Relaxation rate of a kinetically constrained spin chain

In equilibrium the sites of an infinite chain independently hold 0 or 1, with probabilities 1/3 and 2/3. Site i is redrawn at rate 1 in the surroundings 1·1, at rate 2 in the surroundings 0·0 and at rate 3 in the surroundings 0·1 (the dot is site i), and is frozen otherwise. Bound the generator's gap Δ.

All bounds are rounded outwards (lower ones down, upper ones up). The percentage width comes from the printed bounds, as does the percentage after “at least”, which is rounded down.

Minus the generator is H = Σhᵢ, where hᵢ = g(1 − average over site i), and the rate g depends on the context, which is written with a dot for that site. A site with 1 on its right is always mobile, so that string can spread to free any site, and only constants are invariant.

On 2 free sites (in parentheses) between fixed ones, the nonzero blocks of H are
0(00,01,10,11)0: [[8,−4,−4,0], [−2,8,0,−6], [−2,0,2,0], [0,−3,0,3]]/3, characteristic polynomial x(9x³ − 63x² + 116x − 36), eigenvalues 0, 0.387, 2.53, 4.08
0(00,01,10,11)1: [[10,−6,−4,0], [−3,9,0,−6], [−2,0,4,−2], [0,−3,−1,4]]/3, characteristic polynomial x(9x³ − 81x² + 212x − 162), eigenvalues 0, 1.38, 2.59, 5.03
1(00,01,11)0: [[4,−4,0], [−2,4,−2], [0,−1,1]]/3, eigenvalues 0, 2/3, 7/3
1(00,01,10,11)1: [[6,−6,0,0], [−3,5,0,−2], [0,0,2,−2], [0,−1,−1,2]]/3, characteristic polynomial x(9x³ − 45x² + 56x − 18), eigenvalues 0, 0.507, 1.20, 3.30

On 3 free sites, the slowest blocks of H are
0(000,001,010,011,100,101,110,111)0: [[12,−4,−4,0,−4,0,0,0], [−2,12,0,−6,0,−4,0,0], [−2,0,8,0,0,0,−6,0], [0,−3,0,9,0,0,0,−6], [−2,0,0,0,6,−4,0,0], [0,−2,0,0,−2,6,0,−2], [0,0,−3,0,0,0,3,0], [0,0,0,−3,0,−1,0,4]]/3, eigenvalues 0, 0.158, 0.987, 2.55, 2.61, …
1(000,001,010,011,100,101,110,111)0: [[8,−4,−4,0,0,0,0,0], [−2,8,0,−6,0,0,0,0], [−2,0,4,0,0,0,−2,0], [0,−3,0,5,0,0,0,−2], [0,0,0,0,4,−4,0,0], [0,0,0,0,−2,4,0,−2], [0,0,−1,0,0,0,1,0], [0,0,0,−1,0,−1,0,2]]/3, characteristic polynomial x(81x⁷ − 972x⁶ + 4473x⁵ − 10044x⁴ + 11566x³ − 6576x² + 1576x − 96), eigenvalues 0, 0.0894, 0.440, 0.888, 1.22, …

A short certificate, checked exactly, is M = 0.42{h₁,h₂} + 0.4{h₂,h₃} + 0.18{h₃,h₄} + 0.6{h₁,h₃} + 0.4{h₂,h₄} + {h₁,h₄} + ΣᵢΣ_P aᵢ(P) g(P) Pᵢ ≥ 0, where h = Σg(P) P, with one projector P for each context:
context | g | a₁, a₂, a₃, a₄ | g − Σa
0·0 | 2 | 0, 0.8, 0.75, 0.18 | 0.27
0·1 | 3 | 0.4, 1.2, 0.9, 0.23 | 0.27
1·1 | 1 | 0.2, 0.39, 0.15, −0.01 | 0.27
The anticommutators have total weight 1 at each distance up to 3, as in H², and farther terms commute and have products ≥ 0. So the translates of M add up to at most H² − 0.27H, and Δ ≥ 0.27.

Upper bounds. A test function Σₓe^(ikx)uₓ gives Δ ≤ f/S, its Dirichlet form over its variance, per site. Below, [w] is 1 where the string w occurs and 0 elsewhere. For u = [10] at k = π, f sums probability × rate × |change|² over one direction of each move that contributes: 0(1→0)0 2/27 × 2/3 × 1; 1(1→0)1 8/27 × 1/3 × 1. S is the Fourier sum of the covariances at all distances, and both come from unrounded values. The best few distinct bounds from each length of string, with k the best multiple of π/2 or π/3 for each u:
u | mean | covariance at distance 0, 1, … | k | S | f | Δ ≤
[0] | 1/3 | 2/9 | 0 | 2/9 | 8/27 | 4/3
[10] | 2/9 | 14/81, −4/81 | π | 22/81 | 4/27 | 6/11
[11] | 4/9 | 20/81, 8/81 | 0 | 4/9 | 44/81 | 11/9
[110] | 4/27 | 92/729, −16/729, −16/729 | π | 92/729 | 76/729 | 19/23
[111] | 8/27 | 152/729, 80/729, 32/729 | 0 | 376/729 | 496/729 | 62/47
[1110] | 8/81 | 584/6561, −64/6561, −64/6561, −64/6561 | π | 712/6561 | 800/6561 | 100/89
[11110] | 16/243 | 0.0615, −256/59049, −256/59049, −256/59049, … | π | 3632/59049 | 5584/59049 | 349/227
[111110] | 32/729 | 0.0420, −0.00193, −0.00193, −0.00193, … | π | 0.0458 | 0.0815 | 1.78
Optimizing u on 2, 3, 7, 9 sites (2, 4, 64, 256 parameters, 0.5 s) gives Δ ≤ 0.526, 0.394, 0.378270, 0.378270 at k = π.

Lower bounds. Let εₘ be the least nonzero level of m consecutive terms with the worst fixed boundary. Terms more than 1 apart commute, so their products are ≥ 0, and ‖h‖ ≤ 3. Squaring the block and adding its translates, as Knabe did, then gives Δ ≥ (mεₘ − 3)/(m − 1), which no length below makes positive. More flexibly, a semidefinite program makes Σᵢⱼhᵢhⱼ/(m − |i − j|) − γΣhᵢ/m + Y⊗1 − 1⊗Y ≥ 0 on the block, where Y acts on the excited states of m − 1 terms, within each class of strings that they connect. Over all translates Y cancels and only distant products are missing, so H² ≥ γH and Δ ≥ γ.
m | largest matrix | εₘ ≥ | that boundary | unknowns in Y | γ | seconds
2 | 4 | 0.3873 | 0…0 | 3 | fails (≈ −1.0) | 0.01
3 | 8 | 0.0894 | 1…0 | 21 | 0.177 | 0.02
4 | 16 | 0.1148 | 1…0 | 112 | 0.3750 | 0.04
5 | 32 | 0.1182 | 1…0 | 480 | 0.378213 | 0.1
6 | 64 | 0.1185 | 1…0 | 1984 | 0.378267 | 2
7 | 128 | 0.1185 | 1…0 | – | not run | 0.04
8 | 256 | 0.1185 | 1…0 | – | not run | 0.2

What mattered at m = 6. Each version of that inequality is limited by a worst block state (uncertified), whose products at distance 0, 1, … add up to about the best γ, in units of its energy. With Y = 0 it has ≈0, <1, 3, 22, 48, 27% of its energy on successive terms, whereas Y forces equal shares.
version | % of its energy in the leading contexts | products by distance | γ
Y = 0 | 0·0: 76, 0·1: 13, 1·1: 11 | 2.024, −2.427, 0.171, 0.017, 0.001, ≈0 | none
no products beyond distance 1 | 1·1: 71, 0·0: 16, 0·1: 13 | 1.421, −1.283 | 0.138
full | 1·1: 69, 0·0: 18, 0·1: 13 | 1.440, −1.239, 0.155, 0.021, 0.001, ≈0 | 0.378267

So 0.378267 ≤ Δ ≤ 0.378270, a width of under 0.001% of the upper bound. The level ε₈ ≤ 0.1186, with ≈0, ≈0, ≈0, <1, 3, 24, 47, 26% of its energy on successive terms, lies at least 68% below Δ: the ends put it inside the bulk gap.